Two-sided bounds on the ionization energies of methyl isothiocyanate

Methyl isothiocyanate, C₂H₃NS, has the SMILES CN=C=S, whose order numbers its heavy atoms. The conformer taken has these (x, y, z) in Å and their images under x → −x: C1 (0, −0.13, 0.99), N2 (0, 0.21, −0.38), C3 (0, 0.25, −1.56), S4 (0, 0.32, −3.13), H on C1 (0.89, −0.71, 1.24), H on C1 (0, 0.78, 1.60). Ĥ is the Coulomb Hamiltonian of 8 electrons (30 more are frozen) in 8 orbitals: 3a″² 14a′² 15a′² 4a″² of Hartree–Fock (RHF) in cc-pVDZ, and the span of their 4 most occupied MP2 natural virtuals. Its rounded integrals define a finite-basis problem, not the continuum one. Energies are in eV, with totals counted from E(RHF) = −529.456 Eh. The Fock levels are 3a″ −14.32 (34% on C3), 14a′ −14.30 (33% on C3), 15a′ −9.44 (72% on S4), 4a″ −9.41 (73% on S4), 16a′ 6.63 (55% on C3), 5a″ 6.74 (55% on C3), 17a′ 23.05 and 6a″ 23.05. Percentages are uncertified weights of orbitals on atoms and, below, of vectors in excitations i → a of the RHF determinant (only the largest are listed).

ψ is the lowest of 900 ¹A′ states (in Cs). Bound the vertical ionization energies I₁ ≤ I₂ ≤ …, counted within each symmetry, to ²A″ and ²A′ states of C₂H₃NS⁺ in the same orbitals, with trial spaces of up to n + 1 holes and n particles (1h, 2h1p, …) and sharp floors under higher levels. Bounds are rounded outwards. Widths are taken from the printed bounds; other table entries, intermediate steps and diagnostics use unrounded values.

As exceptions, the intervals for I + ε and comparisons between bounds come from the printed numbers. In the tables, the Ritz value θ₁ is an upper bound, and so is rounded up.

A converged Temple bound fixes ψ's energy at −1.7280. Counted from there, Ritz values θ_j are upper bounds on I_j. Let W be the Gram matrix of their residuals, with W₁₁ = σ₁². Let β_m be level m + 1, rounded down after an untimed diagonalization and proved by a Cholesky factorization, so that I_(m+1) ≥ β_m. If θ_m < β_m, the eigenvalues of the m×m matrix θ_j δ_jk − W_jk/√((β_m − θ_j)(β_m − θ_k)) are lower bounds on I₁ to I_m (Lehmann; Temple for m = 1).

²A″ has 1176 states, beginning with 93% 4a″ hole, 81% 3a″ hole, 63% 15a′ 4a″ → 16a′ and 40% 15a′ 4a″ → 16a′, and β₁ = 13.10, β₂ = 16.60 and β₃ = 17.13. The bare 4a″ hole has θ = 9.410 + 1.728, and 21% of its variance is from 2h1p terms; its largest part is 17% 3a″ 14a′ 4a″ → 16a′ 5a″. At 3h2p, θ₁ = 9.358, θ₂ = 13.255, W₁₁ = 3.704, W₂₂ = 7.384 and |W₁₂| = 1.071. Temple gives I₁ ≥ 9.358 − 3.704/(13.10 − 9.358) ≈ 8.36. For m = 2 the diagonal is 9.358 − 3.704/7.242 = 8.85 and 13.255 − 7.384/3.345 = 11.05, and the coupling 1.071/√(7.242×3.345) = 0.218, so I₁ ≥ 8.82 and I₂ ≥ 11.06.
space | size | ms | θ₁ | σ₁ | I₁ ≥ (m = 1) | I₁ ≥ (m = 2) | I₁ ≥ (m = 3) | I₂ without β₁
1h | 2 | 2 | 11.14 | 7.47 | −17.32 | −109 | – | [1.02, 16.06]
2h1p | 34 | 2 | 10.49 | 6.59 | −6.15 | −6.05 | – | [3.38, 14.41]
3h2p | 206 | 3 | 9.36 | 1.92 | 8.36 | 8.82 | −354 | [11.06, 13.26]
4h3p | 588 | 21 | 9.31 | 1.20 | 8.92 | 9.11 | 9.12 | [12.75, 13.13]
5h4p | 970 | 77 | 9.2886 | 0.172 | 9.2807 | 9.2844 | 9.2847 | [13.080, 13.102]
6h5p | 1142 | 130 | 9.2884 | 0.0998 | 9.2857 | 9.2869 | 9.2870 | [13.0986, 13.1003]
At 4h3p, m = 3 is 2.1 times as tight as Temple. At 3h2p, m = 3 is 360 times looser than Temple.

²A′ has 1176 states, beginning with 93% 15a′ hole, 81% 14a′ hole, 58% 15a′ 4a″ → 5a″ and 40% 15a′ 4a″ → 5a″, and β₁ = 13.09, β₂ = 16.66 and β₃ = 17.13. The bare 15a′ hole has θ = 9.435 + 1.728, and 21% of its variance is from 2h1p terms; its largest part is 17% 3a″ 14a′ 15a′ → 16a′ 5a″. At 3h2p, Temple gives I₁ ≥ 9.386 − 1.928²/(13.09 − 9.386) ≈ 8.38.
space | size | ms | θ₁ | σ₁ | I₁ ≥ (m = 1) | I₁ ≥ (m = 2) | I₁ ≥ (m = 3) | I₂ without β₁
1h | 2 | 2 | 11.17 | 7.47 | −17.79 | −91.85 | – | [1.12, 16.03]
2h1p | 34 | 2 | 10.52 | 6.60 | −6.44 | −5.66 | – | [3.42, 14.41]
3h2p | 206 | 3 | 9.39 | 1.93 | 8.38 | 8.85 | – | [11.10, 13.26]
4h3p | 588 | 19 | 9.34 | 1.20 | 8.95 | 9.13 | 9.15 | [12.75, 13.13]
5h4p | 970 | 85 | 9.3170 | 0.174 | 9.3089 | 9.3128 | 9.3130 | [13.075, 13.097]
6h5p | 1142 | 130 | 9.3168 | 0.101 | 9.3140 | 9.3153 | 9.3154 | [13.0943, 13.0960]
At 4h3p, m = 3 is 2.1 times as tight as Temple.

The best bounds, including those from β, compare with Koopmans' theorem (ε is the Fock level, as rounded) as follows, for the distinct tabulated levels enclosed to within 2 eV:
state | largest part | I | width/I | Koopmans' −ε | I + ε
1 ²A″ | 93% 4a″ hole | [9.2870, 9.2884] | 0.015% | 9.41 | [−0.1230, −0.1216]
1 ²A′ | 93% 15a′ hole | [9.3154, 9.3168] | 0.015% | 9.44 | [−0.1246, −0.1232]
2 ²A′ | 81% 14a′ hole | [13.0943, 13.0960] | 0.013% | 14.30 | [−1.2057, −1.2040]
2 ²A″ | 81% 3a″ hole | [13.10, 13.1003] | 0.0023% | 14.32 | [−1.2200, −1.2197]